Enclosing the natural occupation numbers of hypofluorous acid

Hypofluorous acid, HOF, lies in the yz plane, with z pointing from O to F and H on the +y side. It has O–H = 0.97 Å, O–F = 1.42 Å and ∠HOF = 98°. Ĥ is the Coulomb Hamiltonian of 8 electrons (10 more are frozen) in 8 orbitals: 1a″² 6a′² 7a′² 2a″² of Hartree–Fock (RHF) in cc-pVDZ, and the span of their 4 most occupied MP2 natural virtuals. Its rounded integrals define a finite-basis problem, not the continuum one. Energies are in mEh, with totals counted from E(RHF) = −174.746 Eh. The Fock levels are 1a″ −717 (72% on F), 6a′ −679 (66% on F), 7a′ −599 (53% on F), 2a″ −536 (72% on O), 8a′ 351 (57% on O), 3a″ 1167, 9a′ 1340 and 4a″ 1478. Percentages are uncertified weights of orbitals on atoms and, below, of vectors in excitations i → a of the RHF determinant (only the largest are listed).

ψ is the lowest of 900 ¹A′ states (in Cs), and n₁ ≥ … ≥ n₈ are the eigenvalues of its spin-summed one-electron density matrix. Given sharp floors L under its energy and β under the next level, bound them from the energies E and occupations of trial states φ: Ritz vectors in the Hartree–Fock determinant's Krylov spaces. Bounds are rounded outwards. Widths are taken from the printed bounds; other table entries, intermediate steps and diagnostics use unrounded values.

As an exception, sums of occupations come from their rounded bounds. The margin (±) from Weyl's inequality is rounded up.

The second ¹A′ level (84% 7a′ → 8a′), rounded down, is β = 327. A verified Cholesky factorization of Ĥ − β plus a rank-one term proves that only ψ lies below it (this step needs the whole matrix, and is not timed below). A converged Temple bound gives L ≈ −104.772. By Eckart, the angle between φ and ψ has sin²θ ≤ (E − L)/(β − L). Half of any orbital's occupation is a probability, sin²α, and no measurement separates two states by more than their angle, so α moves by at most θ. By min–max this holds for each n_k.

Krylov 4 lies 1.5043 above L, so θ ≤ arcsin √(1.5043/431.772) < 0.05907. Its n₅ = 0.0492 has α = 0.1576, so ψ's lies between 2 sin²(0.1576 − θ) and 2 sin²(0.1576 + θ), in [0.019, 0.093]. Its n₄ = 1.9523 has α = 1.4157, so ψ's lies between 2 sin²(1.4157 − θ) and 2 sin²(1.4157 + θ), in [1.909, 1.982]. Weyl's inequality with the trace distance gives only n₅ = 0.0492 ± 0.119, which does not even prove it positive. The last column divides by the uncertified true n₅ = 0.0579.
φ | dimension | ms to find φ | E − L | θ ≤ | true θ (uncertified) | n₄ of φ | of ψ | n₅ of φ | of ψ | width/n₅
RHF | 1 | <0.1 | 105 | 0.516 | 0.21 | 2 | [1.514, 2] | 0 | [0, 0.486] | 8.4
Krylov 2 | 2 | 2 | 13.9 | 0.181 | 0.097 | 1.9780 | [1.841, 2] | 0.0215 | [0, 0.158] | 2.7
Krylov 4 | 4 | 4 | 1.50 | 0.0591 | 0.038 | 1.9523 | [1.909, 1.982] | 0.0492 | [0.019, 0.093] | 1.3
Krylov 6 | 6 | 6 | 0.262 | 0.0247 | 0.021 | 1.9452 | [1.928, 1.961] | 0.0573 | [0.041, 0.075] | 0.59
Krylov 8 | 8 | 8 | 0.100 | 0.0153 | 0.013 | 1.9446 | [1.934, 1.955] | 0.0580 | [0.048, 0.069] | 0.36
Krylov 12 | 12 | 11 | 0.00176 | 0.00202 | 0.0014 | 1.9448 | [1.9434, 1.9462] | 0.0580 | [0.0566, 0.0594] | 0.048
Krylov 16 | 16 | 14 | 5.09×10⁻⁵ | 0.000344 | 0.00022 | 1.9448 | [1.94456, 1.94502] | 0.0579 | [0.05767, 0.05814] | 0.0081

With Krylov 16's θ ≤ 0.000344:
occupation | φ's natural orbital | in φ | α | in ψ
n₁ | 94% 1a″ | 1.99146 | 1.50541 | [1.99137, 1.99156]
n₂ | 86% 7a′ | 1.98993 | 1.49979 | [1.98983, 1.99004]
n₃ | 94% 2a″ | 1.98427 | 1.48200 | [1.98414, 1.98440]
n₄ | 86% 6a′ | 1.94479 | 1.40388 | [1.94456, 1.94502]
n₅ | 100% 8a′ | 0.05791 | 0.17099 | [0.05767, 0.05814]
n₆ | 62% 3a″ | 0.01394 | 0.08358 | [0.01382, 0.01406]
n₇ | 100% 9a′ | 0.00967 | 0.06960 | [0.00957, 0.00977]
n₈ | 62% 4a″ | 0.00802 | 0.06337 | [0.00793, 0.00811]

The weak occupations, from n₅ on, add up to [0.0889, 0.0901], while 8 less the others gives [0.0889, 0.0901]. Between 0.02 and 1.98, a common rule for choosing active orbitals, lie n₄ to n₅, and provably no others. Lowering L by 0.1 would widen n₅ to [0.048, 0.069], by 1 to [0.030, 0.095] and by 10 to [0.0007, 0.2004].

Varying O–F, with new orbitals, Krylov 16 gives:
O–F | E − L | β − L | θ ≤ | n₄ of φ | of ψ | n₅ of φ | of ψ
1.42 Å | 5.09×10⁻⁵ | 432 | 0.000344 | 1.9448 (6a′) | [1.94456, 1.94502] | 0.0579 (8a′) | [0.05767, 0.05814]
1.70 Å | 0.00367 | 232 | 0.00398 | 1.8570 (7a′) | [1.8529, 1.8612] | 0.1469 (8a′) | [0.1427, 0.1511]
1.90 Å | 0.00699 | 133 | 0.00726 | 1.7591 (7a′) | [1.749, 1.769] | 0.2444 (8a′) | [0.234, 0.254]
2.30 Å | 0.0186 | 47 | 0.0200 | 1.5007 (7a′) | [1.465, 1.535] | 0.5011 (8a′) | [0.466, 0.537]

So n₅ rises at each step from 1.42 Å to 2.30 Å.